Two bosons on a ring with two barriers

Two bosons (ħ = m = 1) move in the continuum on a ring of circumference 6, with −3 ≤ x ≤ 3, in the potential v(x) = 2χ[−1.75, −1.25] + χ[1, 2], where χ is 1 on its interval and 0 elsewhere. They have the Gaussian repulsion w(r) = exp(−4r²) along the chord r = (6/π)|sin(πΔx/6)|. E is the lowest level without flux. What does a flux Φ of half a quantum do?

Bounds, including those on one-particle levels, are rounded outwards (lower ones down, upper ones up). Tabulated gaps come from the printed numbers.

The lowest one-particle levels are:
Φ | orbital | free wavenumber | energy to first order in v | certified at least
0 | 1 | 0 | 0 + 0.3333 | 0.2538
0 | 2, 3 | ±(1/3)π | 0.5483 + 0.3333 ± 0.2970 | 0.5809, 1.1078
0 | 4, 5 | ±(2/3)π | 2.1932 + 0.3333 ± 0.2067 | 2.3101, 2.7622
½ | 1, 2 | ±(1/6)π | 0.1371 + 0.3333 ± 0.0056 | 0.3674, 0.3754
Dropping w gives E ≥ 2 × 0.2538 = 0.5076.

A preliminary trial state gives E ≤ 0.63. Bazley's inequality w ≥ P[P(w + c)⁻¹P]⁻¹P − c holds for any projection P and shift c > 0. If P keeps the orbital products with energy under the cutoff 0.63 + c, all others stay at or above 0.63, and a finite matrix gives the bound. For the orbitals (1,1) alone, ⟨w⟩ ≈ 0.162 would become 1/3.954 − 0.2 ≈ 0.053 at c = 0.2. The cutoff 0.83 keeps one state and gives 0.560. The final trial state's main configurations in the first eight orbitals have these uncertified weights.
orbitals | energy | in that matrix's lowest state | in the final trial state
(1,1) | 2 × 0.2538 = 0.5076 | 1.0000 | 0.9527
(2,2) | 2 × 0.5809 = 1.1618 | left out | 0.0438
(3,3) | 2 × 1.1078 = 2.2156 | left out | 0.0027
(4,4) | 2 × 2.3101 = 4.6202 | left out | 0.0004
(5,5) | 2 × 2.7622 = 5.5244 | left out | 0.0002
all others | – | under 0.0005 | 0.0002

Rayleigh–Ritz gives upper bounds, and gaps are relative to w's effect, 0.114.
c | cutoff | states | lower | upper | gap | time
0.2 | 0.83 | 1 | 0.56 | 0.67 | 96% | 20 ms
1 | 1.63 | 4 | 0.606 | 0.630 | 21% | 20 ms
3 | 3.63 | 11 | 0.6182 | 0.6247 | 5.7% | 20 ms
10 | 10.63 | 33 | 0.62104 | 0.62162 | 0.51% | 20 ms
30 | 30.63 | 94 | 0.621166 | 0.621222 | 0.049% | 30 ms
At the fixed cutoff 10.63, c = 0.5 gives 0.61471, c = 5 gives 0.62055, c = 10 gives 0.62104 and c = 11 gives only the omitted states' 10.63 − 11 = −0.37. Altogether 0.621166 ≤ E ≤ 0.621222. Even without w, the enclosures of the orbital energies would leave a gap of 5.2×10⁻⁵.

The same method encloses the other state.
state | bound without w | main orbitals and weight | lower | upper | minus E
lowest level at Φ = ½ | 0.7348 | (1,1), 52% | 0.780620 | 0.780663 | [0.159398, 0.159497]
The flux raises the ground state by between 0.159398 and 0.159497.

Other repulsions give:
w | ground state at Φ = 0 | at Φ = ½ | shift
0.1 exp(−4r²) | [0.52327, 0.52333] | [0.74564, 0.74571] | [0.22231, 0.22244]
0.25 exp(−4r²) | [0.54453, 0.54459] | [0.75365, 0.75371] | [0.20906, 0.20918]
0.5 exp(−4r²) | [0.57498, 0.57505] | [0.76411, 0.76416] | [0.18906, 0.18918]
1.5 exp(−4r²) | [0.65361, 0.65367] | [0.79338, 0.79343] | [0.13971, 0.13982]